A moment bootstrap for the Emery model on the CuO₂ plane

Spin-½ holes move on an infinite two-dimensional lattice with sites A, B and C in each cell. A is copper, and the rest oxygen. Each cell's bonds, with the far end's cell offset in brackets, are A–B, A–C, B–A(1,0), C–A(0,1). Coordination numbers are 4 for A, and 2 for B and C.

  H = −Σ_bonds t T_ij + Σ_sites [U d_i + ε n_i],

with T_ij = Σ_σ (c†_iσ c_jσ + h.c.), n_i = n_i↑ + n_i↓ and d_i = n_i↑ n_i↓. Here t = 1; U = 8, ε = 0 on A; U = 0, ε = 4 on B and C. There are n = 1/4 holes per site, or 3/4 per cell, and e is the ground-state energy per site. Which families of operators raise the lower bound on e most?

Bounds on e are rounded outwards (lower ones down, upper ones up). Gaps and percentages come from the rounded bounds.

For any operators O_a, the matrix ⟨O_a† O_b⟩ is positive semidefinite. The expectation values (moments) of a ground state averaged over the symmetries of H obey this. So the least energy of all symmetric moments that do, and that have the given density, is a lower bound, which a sum of squares certifies. Sites are named by position, so B10 is site B of cell (1,0). The equations of motion
  [c↑(A11), H] = −[c↑(B01) + c↑(C10) + c↑(B11) + c↑(C11)] + 8 n↓(A11) c↑(A11),
  [c↑(B00), H] = −[c↑(A00) + c↑(A10)] + 4 c↑(B00)
suggest which O to try.

Positive density matrices on single bonds, kept throughout, give e ≥ −0.36603. At that optimum the amplitudes g = ⟨c†_i↑ c_j↑⟩ around site A have Σg² = 4 × 0.108² ≈ 0.047, within Pauli's limit ⟨n↑⟩(1 − ⟨n↑⟩) = 0.296 × 0.704 ≈ 0.208. Operators are taken from windows: those of radius 0 to 5, counted in bonds, around the site B00 hold 1, 3, 9, 15, 31 and 41 sites. Taking as O every c_i and c†_i in the largest window gives −0.29932. That optimum has Σg² = 4 × 0.091² ≈ 0.033. The site is empty, spin up, spin down or doubly occupied with probabilities 0.391, 0.3045, 0.3045 and 0, for which Cauchy–Schwarz allows 0.3045(√0.391 + √0)² ≈ 0.119. Adding b_iσ = (2n_i,−σ − 1)c_iσ gives −0.28083. With windows of radius 0, 1, 2, 3 and 5 this bound is −0.36603, −0.36603, −0.34124, −0.29032 and −0.28083.

Upper bounds come from trial states. Uncorrelated sites, filled at random so as to minimize just the on-site terms, have energy 0. A Hartree–Fock state (local spins up to 0.31, a net spin of 0.12 per site) gives e ≤ −0.24234. Separate strips holding 15/16 of the bonds, in matrix-product states of bond dimension 50, give e ≤ −0.23089. A gap is the distance from a lower bound to −0.24234, relative to the energy 0.24234 gained over the uncorrelated sites.

Each round now tries every remaining family and keeps the best. One-site operators fill the window of radius 3, and the others that of radius 2, which has 8 bonds. Here a pair i, j is a bond; a triple i, j, k is any three connected sites; l is two bonds from i; ñ_i = n_i − 1; S is the spin. Adjoints and all spin components are included. The 4-site ρ is the density matrix of the sites B01 C10 A11 B11. A ground state also has ⟨[H, O]⟩ = 0, which is tried for number-conserving O of low degree whose equation needs no new moments. Trials above a size limit were skipped. Each entry is the rise of the rounded lower bound, in percent of the distance 0.03849 from −0.28083 to the upper bound, and 0 stands for anything under 0.05.
family | new moments at first | round 1 | round 2 | round 3 | round 4 | round 5 | round 6
{n_i, n_i², S_i, c†_i c_j} | 154 | 0 | 0.4 | 0.1 | 0.1 | 0.2 | 0.2
{c_i c_i, c_i c_j} | 51 | 0 | 0 | 0 | 0.9 | 0 | 0
ñ_i c_j | 173 | 3.1 | 3.9 | 2.4 | 1.9 | kept | kept
S_i c_j | 194 | 17.4 | kept | kept | kept | kept | kept
c†_i c_j c_j | 173 | 0.3 | 3.2 | 2.7 | kept | kept | kept
S_i S_j | 24 | 0 | 0 | 0 | 0 | 0 | 0
S_i b_j | 194 | 15.3 | 0.8 | 0.4 | 0.3 | not tried | not tried
ñ_i b_j | 173 | 2.9 | 1.7 | 1.0 | 0.4 | not tried | not tried
c†_i c_j c_k | 1237 | 3.0 | not tried | not tried | not tried | not tried | not tried
ñ_i ñ_j c_k | 660 | 0 | 0 | not tried | not tried | not tried | not tried
c_i c_j c_k | 130 | 0 | 0 | 0 | 0 | 0 | 0
S_i c_l | 352 | 5.1 | 6.8 | kept | kept | kept | kept
4-site ρ | 464 | 0 | 3.0 | 1.7 | 1.3 | not tried | not tried
⟨[H, O]⟩ = 0 | 0 | 1.3 | 0.2 | 0.3 | 0.6 | 0.8 | kept
Once S_i c_j is in, the gain from 4-site ρ grows from 0% to 3.0%. Once S_i c_j is in, the gain from c†_i c_j c_j grows from 0.3% to 3.2%. Most of what S_i b_j offered in round 1 is also supplied by S_i c_j.

In the ladder each row adds to those above it. The last columns are some uncertified means at one optimum. Sums and limits use their unrounded values.
added | moments | largest matrix | seconds for this solve alone | lower bound | gap | n_i on B and C | T_ij | S_i·S_j | Σg² | its Cauchy–Schwarz limit
bonds only | 14 | 4 | <0.1 | −0.36603 | 51% | 0.079 | 0.433 | 0.000 | 0.047 | 0.121
c_i | 58 | 41 | <0.1 | −0.29932 | 24% | 0.070 | 0.365 | −0.002 | 0.033 | 0.119
b_i | 164 | 82 | 0.2 | −0.28083 | 16% | 0.071 | 0.354 | −0.013 | 0.031 | 0.126
S_i c_j | 358 | 98 | 0.7 | −0.27415 | 13% | 0.069 | 0.345 | −0.003 | 0.030 | 0.128
S_i c_l | 807 | 124 | 2 | −0.27153 | 12% | 0.069 | 0.343 | −0.006 | 0.029 | 0.131
c†_i c_j c_j | 1068 | 140 | 4 | −0.27049 | 12% | 0.068 | 0.342 | −0.007 | 0.029 | 0.132
ñ_i c_j | 1367 | 156 | 5 | −0.26977 | 11% | 0.068 | 0.341 | −0.006 | 0.029 | 0.132
⟨[H, O]⟩ = 0 | 1367 | 156 | 6 | −0.26946 | 11% | 0.068 | 0.342 | −0.007 | 0.029 | 0.134
{n_i, n_i², S_i, c†_i c_j} | 1484 | 156 | 6 | −0.26940 | 11% | 0.068 | 0.342 | −0.007 | 0.029 | 0.134

From the bound −0.26940 after round 6, leaving out c_i costs 0.01834; S_i c_j costs 0.00520; b_i costs 0.00307; S_i c_l costs 0.00226; c†_i c_j c_j costs 0.00095; ñ_i c_j costs 0.00083; ⟨[H, O]⟩ = 0 costs 0.00029; {n_i, n_i², S_i, c†_i c_j} costs 0.00006.

The gap 0.02706 of the best bound splits among the terms of H by the difference of their uncertified means:
term | coefficient per site | mean in the bound | in the best trial state | part of the gap
d_i on A | 8/3 | 0.0016 | 0.0000 | −0.0043
n_i on B and C | 8/3 | 0.0684 | 0.0604 | −0.0213
T_ij | −4/3 | 0.3421 | 0.3026 | 0.0527

Result: −0.26940 ≤ e ≤ −0.24234, a gap of 11%.